Finite-size gap criteria for a qutrit chain with a matrix-product ground state

On an infinite chain with the states |0⟩, |1⟩, |2⟩, Ω has amplitudes ⋯A(s₁)A(s₂)⋯, where
A(0) = [[1,−1], [1,−1]]
A(1) = [[0,2], [0,0]]
A(2) = [[2,1], [−1,0]]
In H = Σhᵢ, each h projects 2 adjacent sites on the kernel of their density matrix in Ω. Bound the bulk gap Δ.

All bounds are rounded outwards (lower ones down, upper ones up). The percentage width comes from the printed bounds, as does the percentage after “at least”, which is rounded down.

The entries of A(s₁)A(s₂) give the 2-site states that occur in Ω:
(1,1): 3|02⟩ + 2|10⟩ − 2|12⟩ + 3|20⟩ + 3|22⟩
(1,2): 2|01⟩ + |02⟩ − 2|10⟩ − 3|20⟩ + 4|21⟩ + 2|22⟩
(2,1): 3|02⟩ − |20⟩ − 2|22⟩
(2,2): 2|01⟩ + |02⟩ + |20⟩ − 2|21⟩ − |22⟩
They span 4 of 9 dimensions. Products of length 2 span all 2×2 matrices and 3 sites have exactly 4 zero-energy states. So on any longer stretch those differ only by their end indices, and Ω is the infinite chain's only one. The range of h is the orthogonal complement, spanned by these orthogonal vectors (squared norms in brackets):
φ₁ = |00⟩ (1)
φ₂ = |11⟩ (1)
φ₃ = |01⟩ − |02⟩ + |10⟩ − 2|12⟩ + |20⟩ + 2|21⟩ − 2|22⟩ (16); φ₄ = |01⟩ + 3|10⟩ + 3|12⟩ + |21⟩ (20); φ₅ = 5|01⟩ − 5|02⟩ + 21|10⟩ − 18|12⟩ − 27|20⟩ − 14|21⟩ + 6|22⟩ (1776)

H² is H plus anticommutators, and only those of overlapping terms can be negative. Projectors obey {h₁,h₂} ≥ −c(h₁ + h₂), where c² is the largest eigenvalue x < 1 of h₁h₂. Its distinct blocks with such an x above 0:
On the 25 states connected to |001⟩ h₁ and h₂ have ranks 13 and 13; x = 0.506
So c ≤ 0.712: H² ≥ (1 − 2c)H has coefficient −0.424 and fails.

Finite-size criteria. Let εₘ be the least nonzero level of m consecutive terms. Here ε₅ ≥ 0.1934, so for weights wⱼ the translates of (Σwⱼhⱼ)² sum to at least ε₅(Σwⱼ)²H/5, by Cauchy–Schwarz. That sum counts the products of terms n apart with weight qₙ = Σwⱼwⱼ₊ₙ. Compared with q₁H², it lacks only products of commuting terms, which are ≥ 0, and h² = h bounds its excess.
Knabe's flat weights: w = (1, 1, 1, 1, 1), q = (5, 4, 3, 2, 1), so 4H² + H ≥ (5²/5)·0.1934H, which is empty unless ε₅ > 1/5.
Gosset and Mozgunov's j(m + 1 − j): w = (5, 8, 9, 8, 5), q = (259, 224, 154, 80, 25), so 224H² + 35H ≥ (35²/5)·0.1934H, and Δ ≥ 0.0552.

The transfer map E(X) = ΣA(s)XA(s)ᵀ is [[5,1,1,6], [−1,−1,−2,1], [−1,−2,−1,1], [2,−1,−1,1]] on X₁₁,X₁₂,X₂₁,X₂₂. From (x − 1)(x − 7)(x² + 4x + 7) = 0 its top eigenvalue is λ = 7, with left eigenvector L = diag(1, 1) and right R = [[31,−2], [−2,11]]. The next in modulus is 2.65e^(±0.77πi), so the correlation length is 1.03.

Upper bound. Superpose, with phases zˣ = e^(ikx), the states in which site x has B in place of A, where B(0) = 4e₁₁ − 2e₁₂ + 2e₂₁, B(1) = −2e₁₁ + e₂₂, B(2) = −2e₁₁ in matrix units eᵢⱼ. A term of H feels only the copies with B under it, and each φ contributes:
φ | N = ⟨φ|BA + zAB⟩ | tr(N†LNR)/‖φ‖²
φ₁ | (2+2z)e₁₁ + (−2−2z)e₁₂ + (2+2z)e₂₁ + (−2−2z)e₂₂ | 736 + 736 cos k
φ₂ | (−4+2z)e₁₂ | 220 − 176 cos k
φ₃ | (2+14z)e₁₁ + (8−3z)e₁₂ + (−1−4z)e₂₁ + (1+z)e₂₂ | 1919/4 + (537/8) cos k
φ₄ | (−18+6z)e₁₁ + 4e₁₂ + (1−z)e₂₂ | 5823/10 − (3407/10) cos k
φ₅ | (10−154z)e₁₁ + (88+89z)e₁₂ + (19+92z)e₂₁ + (−11−59z)e₂₂ | 730.66 + 145.64 cos k
The sum 2749 + 432.1 cos k, over λ²tr(LR) = 2058, is the energy per site: 1.126 at k = π. Less their component 8/21 along Ω, copies 0,1,2,3 sites apart overlap by 391/126, −0.763, 0.439, −0.0633, and the Fourier sum of all overlaps is the squared norm per site, 815/147. So Δ ≤ 0.204. The single mode Σₓe^(ikx)(Oₓ − ⟨O⟩)Ω with O = |0⟩⟨0| and k = π gives 0.345. Optimizing B on 1, 2, 3, 4, 5 sites (8, 24, 72, 216, 648 parameters, 2 s) gives Δ ≤ 0.1903, 0.1829, 0.1824, 0.1824, 0.1824 at k = 5π/6.

The lower bounds from each length follow, except Knabe's, which is never positive. A semidefinite program also finds a γ for which H² − γH splits into positive m-term pieces and positive distant products, so Δ ≥ γ.
m | largest matrix | εₘ ≥ | Gosset–Mozgunov | unknowns in the program | γ | seconds
2 | 25 | 0.2886 | none | 8 | fails (≈ −0.11) | 0.02
3 | 79 | 0.2259 | none | 233 | 0.170 | 0.1
4 | 241 | 0.2023 | 0.00273 | 2852 | 0.1807 | 8
5 | 727 | 0.1934 | 0.0552 | – | not run | 0.3

So 0.1807 ≤ Δ ≤ 0.1824, a width of 0.93% of the upper bound. The level ε₅ exceeds Δ by at least 6.0%.

Multiplying A(1) by t and rebuilding h gives these brackets, from γ on 3 terms and B on 4 sites:
t | correlation length | Δ
1/3 | 0.864 | 0.0309 to 0.0336
1/2 | 0.903 | 0.0638 to 0.0687
1 | 1.03 | 0.170 to 0.183
2 | 1.14 | 0.226 to 0.250
3 | 1.14 | 0.145 to 0.170
So t = 2 has a larger gap than t = 1/3, despite its longer correlation length.